Charge transfer with six strictly correlated electrons on 9 sites of a simple cubic lattice

A finite lattice model has six electrons, at most two per site. The sites are A (0,0,0), B (1,0,0), C (3,0,0), D (4,0,0), E (3,0,1), F (4,1,1), G (3,0,2), H (4,0,2), J (4,1,2). The Coulomb pair energy 120/r is rounded to w = 120, 85, 69, 60, 54, 49, 42, 40, 38, 36, 33, 32, 30, 28, 27, 26 at squared distances r² = 1, 2, 3, 4, 5, 6, 8, 9, 10, 11, 13, 14, 16, 18, 20, 21. A pair on one site has w = 180. For 0 ≤ x ≤ 1 the mean occupations are ρ = A x, B 0.3, C 0.8, D 0.6, E 1.8 − x, F 0.6, G 0.8, H 0.6, J 0.5. A plan is a mixture of configurations (lists of occupied sites) with these means, and V(x) is the least mean repulsion of any plan.

The pair energies are
    A   B   C   D   E   F   G   H   J
A 180 120  40  30  38  28  33  27  26
B     180  60  40  54  36  42  33  32
C         180 120 120  69  60  54  49
D             180  85  85  54  60  54
E                 180  85 120  85  69
F                     180  69  85 120
G                         180 120  85
H                             180 120
J                                 180

Lower bounds. For a potential u on the sites, let c be the least of repulsion minus summed u over the 1554 configurations. Averaging over a plan gives V(x) ≥ c + Σ u_i ρ_i(x), a line of slope u_A − u_E. Each u below is optimal at the stated x, and a configuration that attains c is in brackets.
1. At x = 0, u = (0, 66, 313, 245, 431, 275, 318, 280, 243) has c = 1139 − 1730 = −591 (ACEEFH) and Σuρ = 1901.9 − 431x, so V ≥ 1310.9 − 431x.
2. At x = 1, u = (0, 53, 154, 111, 210, 139, 152, 143, 121) has c = 934 − 699 = 235 (ABCEFH) and Σuρ = 935 − 210x, so V ≥ 1170 − 210x.
3. Lines 1 and 2 cross at x ≈ 0.64, where u = (0, 59, 273, 233, 343, 261, 258, 251, 229) has c = 983 − 1336 = −353 (ACDEGJ) and Σuρ = 1621.4 − 343x, so V ≥ 1268.4 − 343x.
4. Lines 1 and 3 cross at x ≈ 0.48, where u = (0, 59, 306, 238, 407, 261, 301, 263, 236) has c = 983 − 1488 = −505 (ACDEGJ) and Σuρ = 1811.1 − 407x, so V ≥ 1306.1 − 407x.
5. Lines 2 and 3 cross at x ≈ 0.74, where u = (0, 59, 176, 136, 246, 164, 161, 154, 132) has c = 891 − 759 = 132 (ABDEFH) and Σuρ = 1068.5 − 246x, so V ≥ 1200.5 − 246x.
6. Lines 1 and 4 cross at x = 0.2, where u = (0, 59, 306, 238, 414, 268, 308, 270, 243) has c = 1139 − 1672 = −533 (ACEEFH) and Σuρ = 1841.2 − 414x, so V ≥ 1308.2 − 414x.
7. Lines 3 and 4 cross at x ≈ 0.59, where u = (0, 59, 299, 238, 400, 261, 294, 256, 229) has c = 983 − 1460 = −477 (ACDEGJ) and Σuρ = 1779.6 − 400x, so V ≥ 1302.6 − 400x.
8. Lines 2 and 5 cross at x ≈ 0.85, where u = (0, 59, 162, 122, 227, 150, 161, 154, 132) has c = 891 − 712 = 179 (ABDEFH) and Σuρ = 1006.3 − 227x, so V ≥ 1185.3 − 227x.
9. Lines 1 and 6 cross at x ≈ 0.16, where u = (0, 59, 306, 238, 424, 268, 318, 280, 243) has c = 1139 − 1702 = −563 (ACEEFH) and Σuρ = 1873.2 − 424x, so V ≥ 1310.2 − 424x.

Upper bounds. At both ends, and wherever the highest line changes, a plan attains it:
x = 0: 0.2 CDEEGJ + 0.2 CDEFGH + 0.2 CEEFGH + 0.1 BCEEFH + 0.1 BDEEGJ + 0.1 BDEEHJ + 0.1 CEEFGJ costs 0.2·1390 + 0.2·1271 + 0.2·1457 + 0.1·1205 + 0.1·1143 + 0.1·1105 + 0.1·1420 = 1310.9.
Lines 1 and 9, x = 0.7/7 = 0.1: 0.2 CDEEGJ + 0.2 CDEFGH + 0.1 ACEEFH + 0.1 BCEFGH + 0.1 BDEEGJ + 0.1 BDEEHJ + 0.1 CEEFGH + 0.1 CEEFGJ costs 0.2·1390 + 0.2·1271 + 0.1·1139 + 0.1·1092 + 0.1·1143 + 0.1·1105 + 0.1·1457 + 0.1·1420 = 1267.8.
Lines 9 and 6, x = 2/10 = 0.2: 0.2 CDEEGJ + 0.2 CDEFGH + 0.1 ACEEFH + 0.1 ACEFGH + 0.1 BCEFGH + 0.1 BDEEGJ + 0.1 BDEEHJ + 0.1 CEEFGJ costs 0.2·1390 + 0.2·1271 + 0.1·1139 + 0.1·1033 + 0.1·1092 + 0.1·1143 + 0.1·1105 + 0.1·1420 = 1225.4.
Lines 6 and 4, x = 2.1/7 = 0.3: 0.2 ACEFGH + 0.2 CDEEGJ + 0.1 ACEEFH + 0.1 BCEFGH + 0.1 BDEEGJ + 0.1 BDEEHJ + 0.1 CDEFGH + 0.1 CDEFGJ costs 0.2·1033 + 0.2·1390 + 0.1·1139 + 0.1·1092 + 0.1·1143 + 0.1·1105 + 0.1·1271 + 0.1·1244 = 1184.
Lines 4 and 7, x = 3.5/7 = 0.5: 0.2 ACDEGJ + 0.2 ACEFGH + 0.1 ACEEFH + 0.1 BCEFGH + 0.1 BDEEGJ + 0.1 BDEEHJ + 0.1 CDEFGH + 0.1 CDEFGJ costs 0.2·983 + 0.2·1033 + 0.1·1139 + 0.1·1092 + 0.1·1143 + 0.1·1105 + 0.1·1271 + 0.1·1244 = 1102.6.
Lines 7 and 3, x = 34.2/57 = 0.6: 0.3 ACDEGJ + 0.3 ACEFGH + 0.1 BCEFGH + 0.1 BDEEFH + 0.1 BDEEHJ + 0.1 CDEFGJ costs 0.3·983 + 0.3·1033 + 0.1·1092 + 0.1·1137 + 0.1·1105 + 0.1·1244 = 1062.6.
Lines 3 and 5, x = 67.9/97 = 0.7: 0.4 ACEFGH + 0.3 ACDEGJ + 0.1 BCDEHJ + 0.1 BDEEFH + 0.1 BDEFGJ costs 0.4·1033 + 0.3·983 + 0.1·1035 + 0.1·1137 + 0.1·1030 = 1028.3.
Lines 5 and 8, x = 15.2/19 = 0.8: 0.4 ACEFGH + 0.3 ACDEGJ + 0.1 ABDEFH + 0.1 BCDEHJ + 0.1 BDEFGJ costs 0.4·1033 + 0.3·983 + 0.1·891 + 0.1·1035 + 0.1·1030 = 1003.7.
Lines 8 and 2, x = 15.3/17 = 0.9: 0.3 ACDEGJ + 0.3 ACEFGH + 0.1 ABDEFH + 0.1 ABDEHJ + 0.1 ACEFGJ + 0.1 BCDFGH costs 0.3·983 + 0.3·1033 + 0.1·891 + 0.1·873 + 0.1·1011 + 0.1·987 = 981.
x = 1: 0.2 ACDEGJ + 0.2 ACDFGH + 0.2 ACEFGH + 0.1 ABCEFH + 0.1 ABDEGJ + 0.1 ABDEHJ + 0.1 ACEFGJ costs 0.2·983 + 0.2·934 + 0.2·1033 + 0.1·934 + 0.1·882 + 0.1·873 + 0.1·1011 = 960.
Mixing neighbouring plans attains it in between, so V is exact throughout. Its greatest sag below its end-to-end chord is 37.76, and relative to that the largest gap was 36% with 2 lines, 18% with 3, 10% with 4, 2.4% with 5 to 7 and 1.1% with 8.

At a kink two potentials are optimal, so their difference stops a combination of counts n from fluctuating:
x | slope | in every optimal plan
0.1 | −431 → −424 | n(AGHJ) = 2
0.2 | −424 → −414 | n(EGH) = 3
0.3 | −414 → −407 | n(ABCD) = 2
0.5 | −407 → −400 | n(ABDF) = 2
0.6 | −400 → −343 | 57n(E) + 36n(G) + 26n(C) + 5n(DH) = 124, and also n(CE) = 2
0.7 | −343 → −246 | n(AB) = 1
0.8 | −246 → −227 | 19n(E) + 14n(CDF) = 47
0.9 | −227 → −210 | 11n(A) + 5n(B) + 3n(C) + 2n(G) − 6n(E) = 10, and also n(ABC) = 2
For any bias b between −343 and −246, V(x) − bx is least at x = 0.7.